28 free fermions in a polyomino of 14 squares

· · A B C D
· · E F · ·
· G H I J ·
K L M N · ·

A to N are unit squares. Spinless fermions fill the lowest 28 levels λₙ of the continuum −∇² in their union, which has hard walls. Bound each level and the total energy. Do these levels obey Pólya's conjecture?

Bounds are rounded outwards (lower ones down, upper ones up), and the levels' ratios to Pólya's bound are rounded down. Gaps and percentages come from the printed bounds.

With area 14, the Li–Yau bound on the sum is 2π×28²/14 ≥ 351.8. Cutting the region into rectangles, and freeing each side that isn't entirely wall, lowers every level. A rectangle's levels are π² times the sum of (half-waves/length)² along x and y:

piece | size | hard on | levels/π²
ABEFHIMN | 2×4 | bottom, top | 0 + (1/4)² = 1/16; 0 + (1/2)² = 1/4; (1/2)² + (1/4)² = 5/16; (1/2)² + (1/2)² = 1/2; 0 + (3/4)² = 9/16; (1/2)² + (3/4)² = 13/16; 0 + 1 = 1; 1 + (1/4)² = 17/16; (1/2)² + 1 = 5/4; 1 + (1/2)² = 5/4; 0 + (5/4)² = 25/16; 1 + (3/4)² = 25/16; (1/2)² + (5/4)² = 29/16; 1 + 1 = 2; 0 + (3/2)² = 9/4; (3/2)² + (1/4)² = 37/16; (1/2)² + (3/2)² = 5/2; (3/2)² + (1/2)² = 5/2; too high: 1 + (5/4)² = 41/16
CD | 2×1 | right, bottom, top | (1/4)² + 1 = 17/16; (3/4)² + 1 = 25/16; too high: (5/4)² + 1 = 41/16
G | 1×1 | left, top | (1/2)² + (1/2)² = 1/2; (1/2)² + (3/2)² = 5/2; (3/2)² + (1/2)² = 5/2; too high: (3/2)² + (3/2)² = 9/2
J | 1×1 | right, bottom, top | (1/2)² + 1 = 5/4; too high: (3/2)² + 1 = 13/4
KL | 2×1 | left, bottom | (1/4)² + (1/2)² = 5/16; (3/4)² + (1/2)² = 13/16; (5/4)² + (1/2)² = 29/16; (1/4)² + (3/2)² = 37/16; too high: (3/4)² + (3/2)² = 45/16

Hard partitions raise every level:

piece | size | levels/π²
ABEF | 2×2 | (1/2)² + (1/2)² = 1/2; (1/2)² + 1 = 5/4; 1 + (1/2)² = 5/4; 1 + 1 = 2; (1/2)² + (3/2)² = 5/2; (3/2)² + (1/2)² = 5/2; 1 + (3/2)² = 13/4; (3/2)² + 1 = 13/4; too high: (1/2)² + 2² = 17/4
CD | 2×1 | (1/2)² + 1 = 5/4; 1 + 1 = 2; (3/2)² + 1 = 13/4; too high: (1/2)² + 2² = 17/4
GHILMN | 3×2 | (1/3)² + (1/2)² = 13/36; (2/3)² + (1/2)² = 25/36; (1/3)² + 1 = 10/9; 1 + (1/2)² = 5/4; (2/3)² + 1 = 13/9; 1 + 1 = 2; (4/3)² + (1/2)² = 73/36; (1/3)² + (3/2)² = 85/36; (2/3)² + (3/2)² = 97/36; (4/3)² + 1 = 25/9; (5/3)² + (1/2)² = 109/36; 1 + (3/2)² = 13/4; (5/3)² + 1 = 34/9; (4/3)² + (3/2)² = 145/36; (1/3)² + 2² = 37/9; too high: 2² + (1/2)² = 17/4
J, K | 1×1 | 1 + 1 = 2; too high: 1 + 2² = 5

Crouzeix–Raviart levels μₙ on triangles of diameter at most h give 1/λₙ ≤ 1/μₙ + (0.1893h)² (Liu). This proves λ₃₀ ≥ 36.6, which lets the Lehmann–Goerisch method turn 29 piecewise polynomial Ritz functions into lower bounds. Level by level, there are four lower bounds and two upper ones:

n | ≥ cut | ≥ enclosing 6×4 box | ≥ Liu | ≥ Lehmann | ≤ Ritz | ≤ partitioned
1 | 0.61 | 0.89 | 2.37 | 2.3838 | 2.3839 | 3.57
2 | 2.46 | 1.71 | 4.09 | 4.1079 | 4.1080 | 4.94
3 | 3.08 | 2.74 | 5.69 | 5.7307 | 5.7308 | 6.86
4 | 3.08 | 3.08 | 7.54 | 7.5886 | 7.5887 | 10.97
5 | 4.93 | 3.56 | 8.88 | 8.9716 | 8.9718 | 12.34
6 | 4.93 | 4.93 | 10.07 | 10.1462 | 10.1463 | 12.34
7 | 5.55 | 5.00 | 11.11 | 11.1890 | 11.1891 | 12.34
8 | 8.01 | 5.82 | 11.81 | 11.8887 | 11.8888 | 12.34
9 | 8.01 | 6.64 | 12.62 | 12.7102 | 12.7103 | 14.26
10 | 9.86 | 6.85 | 13.20 | 13.2763 | 13.2764 | 19.74
11 | 10.48 | 7.47 | 14.64 | 14.7477 | 14.7479 | 19.74
12 | 10.48 | 8.01 | 15.57 | 15.6691 | 15.6692 | 19.74
13 | 12.33 | 9.32 | 17.25 | 17.3726 | 17.3727 | 19.74
14 | 12.33 | 9.93 | 17.62 | 17.7659 | 17.7661 | 19.74
15 | 12.33 | 10.14 | 19.30 | 19.4859 | 19.4860 | 20.02
16 | 15.42 | 10.48 | 19.60 | 19.7392 | 19.7393 | 23.31
17 | 15.42 | 10.96 | 21.86 | 22.1029 | 22.1031 | 24.68
18 | 15.42 | 12.33 | 22.29 | 22.5272 | 22.5274 | 24.68
19 | 17.88 | 12.33 | 23.40 | 23.6488 | 23.6490 | 26.60
20 | 17.88 | 12.40 | 24.27 | 24.5475 | 24.5477 | 27.42
21 | 19.73 | 14.05 | 25.79 | 26.0818 | 26.0821 | 29.89
22 | 22.20 | 14.25 | 26.27 | 26.6149 | 26.6153 | 32.08
23 | 22.82 | 15.42 | 28.14 | 28.4854 | 28.4859 | 32.08
24 | 22.82 | 15.69 | 28.60 | 28.9516 | 28.9523 | 32.08
25 | 24.67 | 15.90 | 30.13 | 30.5257 | 30.5267 | 32.08
26 | 24.67 | 16.51 | 30.84 | 31.2478 | 31.2493 | 37.29
27 | 24.67 | 16.72 | 32.00 | 32.4773 | 32.4784 | 39.76
28 | 24.67 | 17.88 | 33.77 | 34.2791 | 34.2845 | 40.58

Below, bracketing sums the cut and partitioned columns, and the finer Liu row and the last row sum theirs. The other rows are separate runs. Rows with a polynomial degree use Lehmann–Goerisch and Ritz, on meshes that are plain or graded towards the re-entrant corners. Liu's totals are compared with the last upper bound.

method | size | total ≥ | total ≤ | gap/upper | time
bracketing | 5 and 5 pieces | 376 | 612 | 39% | –
Liu, h = 0.35 | 628 edges | 453.6 | – | 13% | 80 ms
Liu, h = 0.088 | 10576 edges | 518.7 | – | 1.1% | 1.6 s
degree 2 | 181 functions | no bound, as Ritz value 29 is 39.26 | 552.5 | – | 10 ms
degree 3 | 439 functions | 506 | 527 | 4.0% | 40 ms
degree 3, graded | 949 functions | 515 | 526 | 2.1% | 90 ms
degree 5, graded | 4191 functions | 524.263 | 524.277 | 0.0027% | 0.4 s

Pólya's λₙ ≥ 4πn/14 holds for all 28: in order, the levels are at least 2.65, 2.28, 2.12, 2.11, 1.99, 1.88, 1.78, 1.65, 1.57, 1.47, 1.49, 1.45, 1.48, 1.41, 1.44, 1.37, 1.44, 1.39, 1.38, 1.36, 1.38, 1.34, 1.37, 1.34, 1.36, 1.33, 1.34, 1.36 times as high. Summed, it would give 364.4, or 70% of the last upper bound.